# Second-order perturbation theory made rigorous with dressed annihilators: one S–H σ bond and two lone pairs of SH⁻ at 1.34 Å

SH⁻, with its nuclei 1.34 Å apart along z. We keep 6 electrons in 4 localized RHF/cc-pVTZ orbitals, and freeze the other 12. Filled in the mean field: 1 = σ(S–H), 2 = px(S), 3 = py(S). Empty: 4 = σ*(S–H).

H = Σ h_pq E_pq + ½ Σ (pq|rs) (E_pq E_rs − δ_qr E_ps), where E_pq = a†_p↑ a_q↑ + a†_p↓ a_q↓. It is defined by these rounded integrals, in units of 10 millihartree, with h_pq = h_qp and (pq|rs) = (qp|rs) = (rs|pq). Any others are zero.
h11 = −248, h22 = −198, h33 = −198, h44 = −174, h14 = −16
(11|11) = 62, (11|22) = 37, (11|33) = 37, (11|44) = 54, (22|22) = 43, (22|33) = 38, (22|44) = 37, (33|33) = 43, (33|44) = 37, (44|44) = 52
(12|12) = 2, (13|13) = 2, (14|14) = 13, (23|23) = 2, (24|24) = 2, (34|34) = 2
(11|14) = −5, (22|14) = 6, (33|14) = 6, (44|14) = −5
(12|24) = 2, (13|34) = 2

Proved bounds are rounded outwards, and the gaps between them come from the printed numbers. Means, estimates and other approximate numbers below are rounded one at a time, so a list of them can miss its exact total in the last digit, and one that shows as zero may just be small.

The aim is to bound the lowest energy E of 6 electrons from below. The plan, which follows Hastings, is to square operators that annihilate the ground state to first order in the repulsion. Write E12 for E_pq with p = 1 and q = 2, n1 = E11, T12 = E12 + E21, a1 = a_1↑ and |A|² = A†A.

## Normal order about the mean field

The mean-field determinant Φ = |2220⟩ has the energy −704, which is worked out below. Let i and j run over its filled orbitals and a and b over its empty ones, and count holes and excited electrons by x1 = 2 − n1, x2 = 2 − n2, x3 = 2 − n3 and x4 = n4. Then
H = −704 + F + V + V† + W,
where V = ½ Σ (ia|jb) E_ai E_bj excites two electrons:
V = 6.5 E41² + E42² + E43²
W is the rest of the repulsion, written with operators X_pq (p ≤ q) that give zero on Φ: the de-excitations E_ia, the T_ij and T_ab, and δn_p, which is n_p less its value in Φ. It is Σ (pq|rs) X_pq† X_rs, with a factor ½ on each term in which neither X is a de-excitation. That leaves a one-electron operator F. It is the Fock operator, measured from Φ,
42 x1 + 9 x2 + 9 x3 + 65 x4 − T14
less the self-repulsion that W gives to a single hole or excited electron, which is ½ Σ_k (ik|kj) or ½ Σ_c (ac|cb), summed over the orbitals on its own side:
F = 9 x1 − 14.5 x2 − 14.5 x3 + 39 x4 − T14

## A trial state

H is small enough to diagonalize numerically, so we use the ground state and its energy to choose a short trial state, allowing up to seven configurations and 26 determinants in all. For an upper bound, mix these configurations, where |2220⟩ means a†_1↑ a†_1↓ a†_2↑ a†_2↓ a†_3↑ a†_3↓ acting on the vacuum, and so on:
φ1 = |2220⟩
φ2 = |0222⟩
φ3 = |2202⟩ + |2022⟩
The determinant |2220⟩ has the energy −2·248 − 2·198 − 2·198 + 62 + 43 + 43 + 4·37 + 4·37 + 4·38 − 2·2 − 2·2 − 2·2 = −704. By the Slater–Condon rules, the lower triangle of ⟨φi|H + 704|φj⟩ is
φ1: 0
φ2: 13, 138
φ3: 4, 4, 202
Take ψ = 50 φ1 − 5 φ2 − φ3. Then ⟨ψ|H + 704|ψ⟩ = −3208 and ⟨ψ|ψ⟩ = 2527, so E ≤ −704 − 3208/2527 ≤ −705.26.

For comparison, second-order perturbation theory lowers the energy by Σ (ia|jb)(2 (ia|jb) − (ib|ja))/(ε_a + ε_b − ε_i − ε_j). With the diagonal of the Fock matrix as ε, and one term for each set of orbitals, that is 169/214 + 4/148 + 4/148 ≈ 0.84. It is an estimate, and not a bound in either direction.

## Dropping the rest of the repulsion

W gives zero on Φ, so dropping it costs nothing at first order. But it has to be nonnegative, and the factor ½, or the rounding of the integrals, can spoil that. Here T12² has the coefficient 1, |E24|² has 2 and each of their cross terms 2, whose square is more than the product. Add a little of some |X|², and pay for that out of F, using |E_ia|² ≤ x_i + x_a, δn_p² ≤ 2 x_p, and T_pq² ≤ 2 x_p + 2 x_q for two filled or two empty orbitals. Where W has some to spare, it can give to F instead, because an integer q has q² ≥ ±q. We tune these amounts numerically for the best bound, together with the weights of the squares in the next section.

Since the δn add up to zero, δn4 can be eliminated, and an exact Cholesky factorization of the coefficients then shows that
W + 0.7 δn4² + 0.6 T12² + 0.6 T13² + 0.6|E24|² + 0.6|E34|² − 3.4 δn1² ≥ 0.
The terms after W are at most −x1 + 1.8 x2 + 1.8 x3 + 2.6 x4, which comes out of F.

## Dressing the annihilators

To first order the ground state is (1 − ½ Σ t_iajb E_ai E_bj) Φ, for some amplitudes t. To that order it is annihilated by a_a + θ_a and by a_i† + θ_i, where
θ_a = Σ t_iajb a_i E_bj (summed over i, j, b) and θ_i = −Σ t_iajb a_a† E_bj (summed over a, j, b).
Square each of these with a weight w_p, and add its partner w_p |θ_p†|², and the same for spin down. The squares contain w_p x_p, which comes out of F. Their cross terms add up to exactly V + V† if
t_iajb = (ia|jb)/(w_i + w_a + w_j + w_b).
What remains is the anticommutator w_p (θ†θ + θθ†), in which the partner has cancelled the terms with six fermion operators. To bound it, expand θ = Σ c_m m, where each m is a different product of three operators that create holes or excited electrons. Each m†m + mm† is at most 1. If m and m′ have no factor in common, m† anticommutes with m′. If they share one or two factors, their cross terms are at most ½ |c c′| or |c c′| times the number of holes and excited electrons in the spin orbitals that they don't share.

The constants add up to the second-order formula with w_a in place of ε_a and −w_i in place of ε_i, so the weights should be as large as F allows. Its coefficients of x, after paying for W, are (10, −16.3, −16.3, 36.4). There are as many holes as excited electrons, so a chemical potential can move any amount from one side to the other. Only the sums w_i + w_a matter, and the tightest limit is about w2 + w4 ≤ 20.1. It can be worth exceeding a limit, but then the leftover one-electron operator goes negative, and that is paid for below. To avoid that, some must also be kept back for the cross terms, and a term b T_pq between two filled or two empty orbitals needs the amounts kept back from them to have a product of about b² or more. We alternate between tuning and adjusting what is kept back for the cross terms, and stop after three adjustments. Tuning the weights numerically, together with the changes to W, gives
w1 = 30, w2 = 10, w3 = 10, w4 = 10
The second-order formula then gives 169/80 + 4/40 + 4/40 ≈ 2.31.
With Σ for the sum over the two spins, and rounding up,
θ1 = −(13/80) a4†E41
30 Σ (θ1†θ1 + θ1θ1†) ≤ 1.59
θ2 = −(2/40) a4†E42
10 Σ (θ2†θ2 + θ2θ2†) ≤ 0.05
θ3 = −(2/40) a4†E43
10 Σ (θ3†θ3 + θ3θ3†) ≤ 0.05
θ4 = (13/80) a1E41 + (2/40) a2E42 + (2/40) a3E43
10 Σ (θ4†θ4 + θ4θ4†) ≤ 0.63 + 0.17 x1 + 0.11 x2 + 0.11 x3

Subtracting all this leaves the one-electron operator
−20.17 x1 − 26.41 x2 − 26.41 x3 + 26.4 x4 − T14
It is zero in Φ. Filling the lowest eigenvectors of its matrix, with their eigenvalues bounded in exact arithmetic, shows that it is never below −0.32. Hence
E ≥ −704 − 1.59 − 0.05 − 0.05 − 0.63 − 0.32 = −706.64

The lower bound is at most 1.38 below the upper bound. Evaluating each nonnegative part in ψ shows where that slack lies.

| part | slack |
| --- | --- |
| the squares of the dressed operators | 0.38 |
| their partners | 0.02 |
| the bounds on the anticommutators | 0.01 |
| the dropped W, and the bounds on the terms added to it | 0.51 |
| the leftover one-electron operator | 0.44 |
| rounding of the total and of the rows above | 0.02 |

We also tried keeping part of |E14|² back from W and dressing it too, but that raised the bound by only about 0.02, so we stay with the simpler proof. For such a try we roughly estimate each de-excitation's gain, and take up to four, in the order of their orbitals, from those whose estimates are over 8% of the largest.

## Result

So −706.64 ≤ E ≤ −705.26 is proved for this Hamiltonian. The window is 1.38 wide (about 14 millihartree), against the 1.26 by which the upper bound lies below the mean-field determinant. Diagonalizing in floating point gives E ≈ −705.30, which isn't part of the proof.

# The same method for one C–H σ bond and two empty orbitals of methylsodium with its C–H5 bond stretched to 1.75 Å

Methylsodium (CH₃Na, SMILES [Na]C), with its C–H5 bond stretched from 1.09 to 1.75 Å. Its heavy atoms lie in the xy plane. We keep 2 electrons in 4 localized RHF/cc-pVDZ orbitals, and freeze the other 18. Filled in the mean field: 1 = σ(C–H5). Empty: 2 = pz(Na), 3 = p(Na), 4 = σ*(C–H5).

H = Σ h_pq E_pq + ½ Σ (pq|rs) (E_pq E_rs − δ_qr E_ps), where E_pq = a†_p↑ a_q↑ + a†_p↓ a_q↓. It is defined by these rounded integrals, in units of 5 millihartree, with h_pq = h_qp and (pq|rs) = (qp|rs) = (rs|pq). Any others are zero.
h11 = −163, h22 = −42, h33 = −44, h44 = −96, h13 = 9, h14 = 8, h34 = −4
(11|11) = 96, (11|22) = 27, (11|33) = 29, (11|44) = 95, (22|22) = 34, (22|33) = 30, (22|44) = 28, (33|33) = 34, (33|44) = 30, (44|44) = 107
(13|13) = 2, (14|14) = 29, (23|23) = 2, (34|34) = 1
(11|13) = −9, (11|14) = −8, (11|34) = 2, (22|14) = 3, (33|13) = 1, (33|14) = 2, (44|13) = −9, (44|14) = 5, (44|34) = −1
(13|14) = 2, (14|34) = −5

The aim is to bound the lowest energy E of 2 electrons from below.

## Normal order about the mean field

The mean-field determinant Φ = |2000⟩ has the energy −230, which is worked out below. Let i and j run over its filled orbitals and a and b over its empty ones, and count holes and excited electrons by x1 = 2 − n1, x2 = n2, x3 = n3 and x4 = n4. Then
H = −230 + F + V + V† + W,
where V = ½ Σ (ia|jb) E_ai E_bj excites two electrons:
V = E31² + 2 E31E41 + 14.5 E41²
W is the rest of the repulsion, written with operators X_pq (p ≤ q) that give zero on Φ: the de-excitations E_ia, the T_ij and T_ab, and δn_p, which is n_p less its value in Φ. That leaves a one-electron operator F. It is the Fock operator, measured from Φ,
67 x1 + 12 x2 + 12 x3 + 65 x4 − 2 T34
less the self-repulsion that W gives to a single hole or excited electron, which is ½ Σ_k (ik|kj) or ½ Σ_c (ac|cb), summed over the orbitals on its own side:
F = 19 x1 − 6 x2 − 6.5 x3 + 11 x4 − 1.5 T34

## A trial state

H is small enough to diagonalize numerically, so we use the ground state and its energy to choose a short trial state, allowing up to seven configurations and 26 determinants in all. For an upper bound, mix these configurations, where |00↑↓⟩ means a†_3↑ a†_4↓ acting on the vacuum, and so on:
φ1 = |2000⟩
φ2 = |0002⟩
φ3 = |00↑↓⟩ − |00↓↑⟩
φ4 = |↑00↓⟩ − |↓00↑⟩
The determinant |2000⟩ has the energy −2·163 + 96 = −230. By the Slater–Condon rules, the lower triangle of ⟨φi|H + 230|φj⟩ is
φ1: 0
φ2: 29, 145
φ3: 4, −10, 242
φ4: 0, 26, −10, 190
Take ψ = 50 φ1 − 10 φ2 − φ3 + φ4. Then ⟨ψ|H + 230|ψ⟩ = −15168 and ⟨ψ|ψ⟩ = 2604, so E ≤ −230 − 15168/2604 ≤ −235.82.

For comparison, second-order perturbation theory lowers the energy by Σ (ia|jb)(2 (ia|jb) − (ib|ja))/(ε_a + ε_b − ε_i − ε_j). With the diagonal of the Fock matrix as ε, and one term for each set of orbitals, that is 4/158 + 8/211 + 841/264 ≈ 3.25.

## Dropping the rest of the repulsion

W gives zero on Φ, so dropping it costs nothing at first order. But it has to be nonnegative, and the factor ½, or the rounding of the integrals, can spoil that. Here |E14|² has the coefficient 29, T34² has 0.5 and each of their cross terms −5, whose square is more than the product. Add a little of some |X|², and pay for that out of F, using |E_ia|² ≤ x_i + x_a, δn_p² ≤ 2 x_p, and T_pq² ≤ 2 x_p + 2 x_q for two filled or two empty orbitals. Where W has some to spare, it can give to F instead, because an integer q has q² ≥ ±q.

Since the δn add up to zero, δn4 can be eliminated, and an exact Cholesky factorization of the coefficients then shows that
W + 0.4 δn1² + 7.8 δn2² + 0.2 δn4² + 1.3|E13|² + 1.3 T34² − 4.8(δn1 + δn4)² ≥ 0.
Use (δn1 + δn4)² ≥ x1 − x4. The terms after W are at most −2.7 x1 + 15.6 x2 + 3.9 x3 + 7.8 x4, which comes out of F.

## Dressing the annihilators

The constants add up to the second-order formula with w_a in place of ε_a and −w_i in place of ε_i, so the weights should be as large as F allows. Its coefficients of x, after paying for W, are (21.7, −21.6, −10.4, 3.2). Only the sums w_i + w_a matter, and the tightest limit is about w1 + w2 ≤ 0.1. It can be worth exceeding a limit, but then the leftover one-electron operator goes negative, and that is paid for below. Tuning the weights numerically, together with the changes to W, gives
w1 = 0.1, w2 = 0, w3 = 5.4, w4 = 23
The second-order formula then gives 4/11 + 8/28.6 + 841/46.2 ≈ 18.85.
With Σ for the sum over the two spins, and rounding up,
θ1 = −(2/11) a3†E31 − (2/28.6) a3†E41 − (2/28.6) a4†E31 − (29/46.2) a4†E41
0.1 Σ (θ1†θ1 + θ1θ1†) ≤ 0.09 + 0.03 x3 + 0.03 x4
θ3 = (2/11) a1E31 + (2/28.6) a1E41
5.4 Σ (θ3†θ3 + θ3θ3†) ≤ 0.41 + 0.07 x3 + 0.07 x4
θ4 = (2/28.6) a1E31 + (29/46.2) a1E41
23 Σ (θ4†θ4 + θ4θ4†) ≤ 18.35 + 1.01 x3 + 1.01 x4

Subtracting all this leaves the one-electron operator
21.6 x1 − 21.6 x2 − 16.91 x3 − 20.91 x4 − 1.5 T34
It is zero in Φ. Filling the lowest eigenvectors of its matrix, with their eigenvalues bounded in exact arithmetic, shows that it is never below 0. Hence
E ≥ −230 − 0.09 − 0.41 − 18.35 = −248.85

The lower bound is at most 13.03 below the upper bound.

| part | slack |
| --- | --- |
| the squares of the dressed operators | 8.62 |
| their partners | 0.72 |
| the bounds on the anticommutators | 0.12 |
| the dropped W, and the bounds on the terms added to it | 3.53 |
| the leftover one-electron operator | 0.03 |
| rounding of the total and of the rows above | 0.01 |

We also tried keeping part of |E14|² back from W and dressing it too, but that didn't raise the bound, so we stay with the simpler proof.

## Result

So −248.85 ≤ E ≤ −235.82 is proved for this Hamiltonian. The window is 13.03 wide (about 65 millihartree), against the 5.82 by which the upper bound lies below the mean-field determinant. Diagonalizing in floating point gives E ≈ −235.87, which isn't part of the proof.

# The same method for one N–S σ bond and three lone pairs of the molecule C=C1NS1 with its C2–S bond stretched to 2.50 Å

The molecule C₂H₃NS (SMILES C=C1NS1, with its heavy atoms numbered from the left), with its C2–S bond stretched from 1.73 to 2.50 Å. Bond lengths in Å: N–S 1.65. We keep 8 electrons in 5 delocalized RHF/6-31G orbitals, named by their main parts, and freeze the other 30. Filled in the mean field: 1 = σ(N–S) + s(S), 2 = σ(N–S) − s(S), 3 = p(S), 4 = p′(S). Empty: 5 = σ*(N–S).

H = Σ h_pq E_pq + ½ Σ (pq|rs) (E_pq E_rs − δ_qr E_ps), where E_pq = a†_p↑ a_q↑ + a†_p↓ a_q↓. It is defined by these rounded integrals, in millihartree, with h_pq = h_qp and (pq|rs) = (qp|rs) = (rs|pq). Any others are zero.
h11 = −3922, h22 = −3380, h33 = −3079, h44 = −3020, h55 = −2933, h12 = 38, h13 = −4, h15 = 242, h23 = −4, h25 = −36, h35 = −1
(11|11) = 606, (11|22) = 441, (11|33) = 405, (11|44) = 399, (11|55) = 517, (22|22) = 473, (22|33) = 417, (22|44) = 408, (22|55) = 448, (33|33) = 457, (33|44) = 397, (33|55) = 401, (44|44) = 435, (44|55) = 394, (55|55) = 494
(12|12) = 105, (13|13) = 51, (14|14) = 50, (15|15) = 94, (23|23) = 60, (24|24) = 58, (25|25) = 100, (34|34) = 24, (35|35) = 24, (45|45) = 23
(11|12) = 92, (11|13) = 2, (11|23) = 1, (11|25) = 97, (22|12) = −18, (22|15) = 6, (22|23) = 1, (22|25) = −21, (22|35) = 1, (33|12) = −52, (33|13) = 1, (33|15) = −56, (33|25) = −18, (44|12) = −47, (44|13) = 1, (44|15) = −52, (44|25) = −15, (55|12) = 37, (55|13) = 1, (55|15) = −2, (55|23) = 1, (55|25) = 38
(12|13) = 1, (12|15) = 59, (12|25) = 84, (13|23) = −44, (13|35) = −23, (14|24) = −42, (14|34) = 1, (14|45) = −21, (15|25) = 30, (23|35) = 7, (24|45) = 6

The aim is to bound the lowest energy E of 8 electrons from below.

## Normal order about the mean field

The mean-field determinant Φ = |22220⟩ has the energy −15659, which is worked out below. Let i and j run over its filled orbitals and a and b over its empty ones, and count holes and excited electrons by x1 = 2 − n1, x2 = 2 − n2, x3 = 2 − n3, x4 = 2 − n4 and x5 = n5. Then
H = −15659 + F + V + V† + W,
where V = ½ Σ (ia|jb) E_ai E_bj excites two electrons:
V = 47 E51² + 30 E51E52 + 50 E52² + 12 E53² + 11.5 E54²
W is the rest of the repulsion, written with operators X_pq (p ≤ q) that give zero on Φ: the de-excitations E_ia, the T_ij and T_ab, and δn_p, which is n_p less its value in Φ. That leaves a one-electron operator F. It is the Fock operator, measured from Φ,
1032 x1 + 598 x2 + 319 x3 + 309 x4 + 346 x5 − 2 T15 − 2 T23 − T25 + T35
less the self-repulsion that W gives to a single hole or excited electron, which is ½ Σ_k (ik|kj) or ½ Σ_c (ac|cb), summed over the orbitals on its own side:
F = 626 x1 + 250 x2 + 23 x3 + 25.5 x4 + 99 x5 − 6 T12 + 2 T13 − 2 T15 − T23 − T25 + T35

## A trial state

H is small enough to diagonalize numerically, so we use the ground state and its energy to choose a short trial state, allowing up to seven configurations and 26 determinants in all. For an upper bound, mix these configurations, where |↑↓222⟩ means a†_1↑ a†_2↓ a†_3↑ a†_3↓ a†_4↑ a†_4↓ a†_5↑ a†_5↓ acting on the vacuum, and so on:
φ1 = |22220⟩
φ2 = |20222⟩
φ3 = |02222⟩
φ4 = |↑↓222⟩ − |↓↑222⟩
φ5 = |22022⟩
φ6 = |22202⟩
The determinant |22220⟩ has the energy −2·3922 − 2·3380 − 2·3079 − 2·3020 + 606 + 473 + 457 + 435 + 4·441 + 4·405 + 4·399 + 4·417 + 4·408 + 4·397 − 2·105 − 2·51 − 2·50 − 2·60 − 2·58 − 2·24 = −15659. By the Slater–Condon rules, the lower triangle of ⟨φi|H + 15659|φj⟩ is
φ1: 0
φ2: 100, 1263
φ3: 94, 105, 1976
φ4: −60, 124, −96, 3252
φ5: 24, 60, 51, 88, 725
φ6: 23, 58, 50, 84, 24, 709
Take ψ = 50 φ1 − 4 φ2 − 2 φ3 + φ4 − φ5 − φ6. Then ⟨ψ|H + 15659|ψ⟩ = −34578 and ⟨ψ|ψ⟩ = 2524, so E ≤ −15659 − 34578/2524 ≤ −15672.6.

For comparison, second-order perturbation theory lowers the energy by Σ (ia|jb)(2 (ia|jb) − (ib|ja))/(ε_a + ε_b − ε_i − ε_j). With the diagonal of the Fock matrix as ε, and one term for each set of orbitals, that is 8836/2756 + 1800/2322 + 10000/1888 + 576/1330 + 529/1310 ≈ 10.1.

## Dropping the rest of the repulsion

W gives zero on Φ, so dropping it costs nothing at first order. But it has to be nonnegative, and the factor ½, or the rounding of the integrals, can spoil that. Here T12² has the coefficient 52.5, |E25|² has 100 and each of their cross terms 84, whose square is more than the product. Add a little of some |X|², and pay for that out of F, using |E_ia|² ≤ x_i + x_a, δn_p² ≤ 2 x_p, and T_pq² ≤ 2 x_p + 2 x_q for two filled or two empty orbitals. Where W has some to spare, it can give to F instead, because an integer q has q² ≥ ±q.

Since the δn add up to zero, δn5 can be eliminated, and an exact Cholesky factorization of the coefficients then shows that
W + 17 δn1² + 11 δn2² + δn3² + 3 δn4² + 31 T12² + 7 T13² + 3 T14² + 6|E15|² + 31|E25|² − 13 δn5² ≥ 0.
The terms after W are at most 122 x1 + 115 x2 + 16 x3 + 12 x4 + 24 x5, which comes out of F.

## Dressing the annihilators

The constants add up to the second-order formula with w_a in place of ε_a and −w_i in place of ε_i, so the weights should be as large as F allows. Its coefficients of x, after paying for W, are (504, 135, 7, 13.5, 75). Only the sums w_i + w_a matter, and the tightest limit is about w3 + w5 ≤ 82. It can be worth exceeding a limit, but then the leftover one-electron operator goes negative, and that is paid for below. Tuning the weights numerically, together with the changes to W, gives
w1 = 525, w2 = 161, w3 = 36, w4 = 49, w5 = 36
The second-order formula then gives 8836/1122 + 1800/758 + 10000/394 + 576/144 + 529/170 ≈ 42.7.
With Σ for the sum over the two spins, and rounding up,
θ1 = −(94/1122) a5†E51 − (30/758) a5†E52
525 Σ (θ1†θ1 + θ1θ1†) ≤ 9.1 + 1.8 x1 + 1.8 x2
θ2 = −(30/758) a5†E51 − (100/394) a5†E52
161 Σ (θ2†θ2 + θ2θ2†) ≤ 21.3 + 1.7 x1 + 1.7 x2
θ3 = −(24/144) a5†E53
36 Σ (θ3†θ3 + θ3θ3†) ≤ 2
θ4 = −(23/170) a5†E54
49 Σ (θ4†θ4 + θ4θ4†) ≤ 1.8
θ5 = (94/1122) a1E51 + (30/758) a1E52 + (30/758) a2E51 + (100/394) a2E52 + (24/144) a3E53 + (23/170) a4E54
36 Σ (θ5†θ5 + θ5θ5†) ≤ 8.7 + 3.2 x1 + 5 x2 + 3.4 x3 + 2.9 x4

Subtracting all this leaves the one-electron operator
−27.7 x1 − 34.5 x2 − 32.4 x3 − 38.4 x4 + 39 x5 − 6 T12 + 2 T13 − 2 T15 − T23 − T25 + T35
It is zero in Φ. Filling the lowest eigenvectors of its matrix, with their eigenvalues bounded in exact arithmetic, shows that it is never below −0.9. Hence
E ≥ −15659 − 9.1 − 21.3 − 2 − 1.8 − 8.7 − 0.9 = −15702.8

The lower bound is at most 30.2 below the upper bound.

| part | slack |
| --- | --- |
| the squares of the dressed operators | 19.8 |
| their partners | 0.3 |
| the bounds on the anticommutators | 0.4 |
| the dropped W, and the bounds on the terms added to it | 8.5 |
| the leftover one-electron operator | 1.1 |
| rounding of the total and of the rows above | 0.1 |

We also tried keeping parts of |E15|², |E25|² and |E35|² back from W and dressing them too, but tuning showed that little or nothing is worth keeping, so we stay with the simpler proof.

## Result

So −15702.8 ≤ E ≤ −15672.6 is proved for this Hamiltonian. The window is 30.2 millihartree wide, against the 13.6 by which the upper bound lies below the mean-field determinant. Diagonalizing in floating point gives E ≈ −15672.8, which isn't part of the proof.

# The same method for one C–C π bond and one C–S σ bond of the molecule C=C=C1SS1 with its C1–C2 bond stretched to 1.70 Å

The molecule C₃H₂S₂ (SMILES C=C=C1SS1, with its heavy atoms numbered from the left), with its C1–C2 bond stretched from 1.30 to 1.70 Å. Bond lengths in Å: C2–C3 1.28; C3–S5 1.75. We keep 4 electrons in 4 localized RHF/6-31G orbitals, and freeze the other 48. Filled in the mean field: 1 = σ(C3–S5), 2 = π(C2–C3). Empty: 3 = π*(C2–C3), 4 = σ*(C3–S5).

H = Σ h_pq E_pq + ½ Σ (pq|rs) (E_pq E_rs − δ_qr E_ps), where E_pq = a†_p↑ a_q↑ + a†_p↓ a_q↓. It is defined by these rounded integrals, in units of 10 millihartree, with h_pq = h_qp and (pq|rs) = (qp|rs) = (rs|pq). Any others are zero.
h11 = −208, h22 = −165, h33 = −128, h44 = −129, h14 = −24, h23 = 20
(11|11) = 58, (11|22) = 37, (11|33) = 37, (11|44) = 51, (22|22) = 48, (22|33) = 48, (22|44) = 35, (33|33) = 50, (33|44) = 35, (44|44) = 50
(12|12) = 2, (13|13) = 2, (14|14) = 13, (23|23) = 14, (24|24) = 1, (34|34) = 2
(11|14) = 5, (11|23) = −10, (22|14) = 10, (22|23) = −2, (33|14) = 10, (33|23) = 1, (44|14) = 5, (44|23) = −10
(12|13) = −2, (12|24) = 1, (12|34) = −2, (13|24) = −1, (13|34) = 2, (14|23) = −4, (24|34) = −1

The aim is to bound the lowest energy E of 4 electrons from below.

## Normal order about the mean field

The mean-field determinant Φ = |2200⟩ has the energy −496, which is worked out below. Let i and j run over its filled orbitals and a and b over its empty ones, and count holes and excited electrons by x1 = 2 − n1, x2 = 2 − n2, x3 = n3 and x4 = n4. Then
H = −496 + F + V + V† + W,
where V = ½ Σ (ia|jb) E_ai E_bj excites two electrons:
V = E31² − E31E42 + 6.5 E41² − 4 E41E32 + 7 E32² + 0.5 E42²
W is the rest of the repulsion, written with operators X_pq (p ≤ q) that give zero on Φ: the de-excitations E_ia, the T_ij and T_ab, and δn_p, which is n_p less its value in Φ. That leaves a one-electron operator F. It is the Fock operator, measured from Φ,
78 x1 + 45 x2 + 26 x3 + 29 x4
less the self-repulsion that W gives to a single hole or excited electron, which is ½ Σ_k (ik|kj) or ½ Σ_c (ac|cb), summed over the orbitals on its own side:
F = 48 x1 + 20 x2 + 3 x4

## A trial state

H is small enough to diagonalize numerically, so we use the ground state and its energy to choose a short trial state, allowing up to seven configurations and 26 determinants in all. For an upper bound, mix these configurations, where |2200⟩ means a†_1↑ a†_1↓ a†_2↑ a†_2↓ acting on the vacuum, and so on:
φ1 = |2200⟩
φ2 = |2020⟩
φ3 = |0202⟩
φ4 = |↑↑↓↓⟩ − 2|↑↓↑↓⟩ + |↑↓↓↑⟩ + |↓↑↑↓⟩ − 2|↓↑↓↑⟩ + |↓↓↑↑⟩
φ5 = |0022⟩
The determinant |2200⟩ has the energy −2·208 − 2·165 + 58 + 48 + 4·37 − 2·2 = −496. By the Slater–Condon rules, the lower triangle of ⟨φi|H + 496|φj⟩ is
φ1: 0
φ2: 14, 76
φ3: 13, 0, 144
φ4: −24, −12, −12, 1458
φ5: 0, 13, 14, −24, 218
Take ψ = 200 φ1 − 35 φ2 − 18 φ3 + 3 φ4 + 3 φ5. Then ⟨ψ|H + 496|ψ⟩ = −164418 and ⟨ψ|ψ⟩ = 41666, so E ≤ −496 − 164418/41666 ≤ −499.94.

For comparison, second-order perturbation theory lowers the energy by Σ (ia|jb)(2 (ia|jb) − (ib|ja))/(ε_a + ε_b − ε_i − ε_j). With the diagonal of the Fock matrix as ε, and one term for each set of orbitals, that is 4/208 + 52/178 + 169/214 + 196/142 + 1/148 ≈ 2.49.

## Dropping the rest of the repulsion

W gives zero on Φ, so dropping it costs nothing at first order. But it has to be nonnegative, and the factor ½, or the rounding of the integrals, can spoil that. Here T12² has the coefficient 1, |E13|² has 2 and each of their cross terms −2, whose square is more than the product. Add a little of some |X|², and pay for that out of F, using |E_ia|² ≤ x_i + x_a, δn_p² ≤ 2 x_p, and T_pq² ≤ 2 x_p + 2 x_q for two filled or two empty orbitals. Where W has some to spare, it can give to F instead, because an integer q has q² ≥ ±q.

Since the δn add up to zero, δn4 can be eliminated, and an exact Cholesky factorization of the coefficients then shows that
W + 1.3 δn3² + 0.2 T12² + 2.7|E13|² + 0.9|E24|² + 0.2 T34² − 2.4 δn1² − 1.3 δn2² − 0.4 δn4² ≥ 0.
The terms after W are at most 0.7 x1 + 5.7 x3 + 0.9 x4, which comes out of F.

## Dressing the annihilators

The constants add up to the second-order formula with w_a in place of ε_a and −w_i in place of ε_i, so the weights should be as large as F allows. Its coefficients of x, after paying for W, are (47.3, 20, −5.7, 2.1). Only the sums w_i + w_a matter, and the tightest limit is about w2 + w3 ≤ 14.3. It can be worth exceeding a limit, but then the leftover one-electron operator goes negative, and that is paid for below. Tuning the weights numerically, together with the changes to W, gives
w1 = 33, w2 = 5.6, w3 = 5.6, w4 = 13
The second-order formula then gives 4/77.2 + 52/57.2 + 169/92 + 196/22.4 + 1/37.2 ≈ 11.57.
With Σ for the sum over the two spins, and rounding up,
θ1 = −(2/77.2) a3†E31 + (1/57.2) a3†E42 − (13/92) a4†E41 + (4/57.2) a4†E32
33 Σ (θ1†θ1 + θ1θ1†) ≤ 1.89 + 0.39 x1 + 0.54 x2 + 0.67 x3 + 0.58 x4
θ2 = (4/57.2) a3†E41 − (14/22.4) a3†E32 + (1/57.2) a4†E31 − (1/37.2) a4†E42
5.6 Σ (θ2†θ2 + θ2θ2†) ≤ 4.48 + 0.29 x1 + 0.26 x2 + 0.37 x3 + 0.38 x4
θ3 = (2/77.2) a1E31 − (1/57.2) a1E42 − (4/57.2) a2E41 + (14/22.4) a2E32
5.6 Σ (θ3†θ3 + θ3θ3†) ≤ 4.48 + 0.38 x1 + 0.36 x2 + 0.26 x3 + 0.29 x4
θ4 = (13/92) a1E41 − (4/57.2) a1E32 − (1/57.2) a2E31 + (1/37.2) a2E42
13 Σ (θ4†θ4 + θ4θ4†) ≤ 0.75 + 0.24 x1 + 0.27 x2 + 0.22 x3 + 0.16 x4

Subtracting all this leaves the one-electron operator
13 x1 + 12.97 x2 − 12.82 x3 − 12.31 x4
It is zero in Φ. Filling the lowest eigenvectors of its matrix, with their eigenvalues bounded in exact arithmetic, shows that it is never below 0. Hence
E ≥ −496 − 1.89 − 4.48 − 4.48 − 0.75 = −507.6

The lower bound is at most 7.66 below the upper bound.

| part | slack |
| --- | --- |
| the squares of the dressed operators | 5.05 |
| their partners | 0.30 |
| the bounds on the anticommutators | 0.28 |
| the dropped W, and the bounds on the terms added to it | 2.01 |
| the leftover one-electron operator | 0.02 |

## Dressing the de-excitations too

The squares would vanish on the ground state, to first order, if their amplitudes were right. But moving the pair from 2 to 3 has t ≈ 0.63, against 0.18 in ψ, because its denominator is too small. The dropped W contains (ia|ia) |E_ia|², which repels the state in which both electrons have moved from i to a. So keep a part k |E_ia|² back from W, and dress it as well. Between the occupations (2, 0) and (0, 2) of i and a, |E_ia|² + t (E_ai² + E_ia²) + 2t² is at least the square 2 (t, 1)ᵀ(t, 1), and elsewhere it is nonnegative. That adds 2k to the denominator D = 2 w_i + 2 w_a of this one amplitude. If all of K = (ia|ia) could be kept, the gain would be K²/D − K²/(D + 2K).

| i → a | K | D | estimated gain |
| --- | --- | --- | --- |
| 1 → 3 | 2 | 77.2 | 0.00 |
| 1 → 4 | 13 | 92 | 0.40 |
| 2 → 3 | 14 | 22.4 | 4.86 |
| 2 → 4 | 1 | 37.2 | 0.00 |

But the more is kept, the more it costs to keep the rest of W nonnegative. In this step we consider only the de-excitations whose estimated gains are over 8% of the largest, and at most the first four of those. Try it for 1 → 4 and 2 → 3. Tuning everything again keeps little or nothing for 1 → 4, so leave that one out and tune once more. That gives k = 3.1 for 2 → 3.

Since the δn add up to zero, δn4 can be eliminated, and an exact Cholesky factorization of the coefficients then shows that
W − 3.1|E23|² + 2.8 δn3² + 0.2 T12² + 2.7|E13|² + 1.9|E14|² + 0.9|E24|² + 0.2 T34² − 2.4 δn1² − 2.8 δn2² − 0.4 δn4² ≥ 0.
Apart from those kept back, the terms after W are at most 2.6 x1 − 1.5 x2 + 8.7 x3 + 2.8 x4, which comes out of F.

The weights from the same tuning are
w1 = 29, w2 = 4.9, w3 = 4.9, w4 = 13
for which the second-order formula gives 4/67.8 + 52/51.8 + 169/84 + 196/25.8 + 1/35.8 ≈ 10.70.
With the new denominators in the θ,
29 Σ (θ1†θ1 + θ1θ1†) ≤ 2.01 + 0.42 x1 + 0.58 x2 + 0.72 x3 + 0.63 x4
4.9 Σ (θ2†θ2 + θ2θ2†) ≤ 2.99 + 0.25 x1 + 0.22 x2 + 0.31 x3 + 0.32 x4
4.9 Σ (θ3†θ3 + θ3θ3†) ≤ 2.99 + 0.33 x1 + 0.31 x2 + 0.22 x3 + 0.25 x4
13 Σ (θ4†θ4 + θ4θ4†) ≤ 0.9 + 0.28 x1 + 0.32 x2 + 0.26 x3 + 0.19 x4
3.1 (|E23|² + (14/25.8)(E32² + E23²)) ≥ −1.83

Subtracting all this leaves the one-electron operator
15.12 x1 + 15.17 x2 − 15.11 x3 − 14.19 x4
It is zero in Φ. Filling the lowest eigenvectors of its matrix, with their eigenvalues bounded in exact arithmetic, shows that it is never below 0. Hence
E ≥ −496 − 2.01 − 2.99 − 2.99 − 0.9 − 1.83 = −506.72

The lower bound is at most 6.78 below the upper bound.

| part | slack |
| --- | --- |
| the squares of the dressed operators | 3.42 |
| their partners | 0.21 |
| the bounds on the anticommutators | 0.27 |
| the dressed E23 | 0.89 |
| the dropped W, and the bounds on the terms added to it | 1.97 |
| the leftover one-electron operator | 0.02 |

## Result

So −506.72 ≤ E ≤ −499.94 is proved for this Hamiltonian. The window is 6.78 wide (about 68 millihartree), against the 3.94 by which the upper bound lies below the mean-field determinant. Diagonalizing in floating point gives E ≈ −499.98, which isn't part of the proof.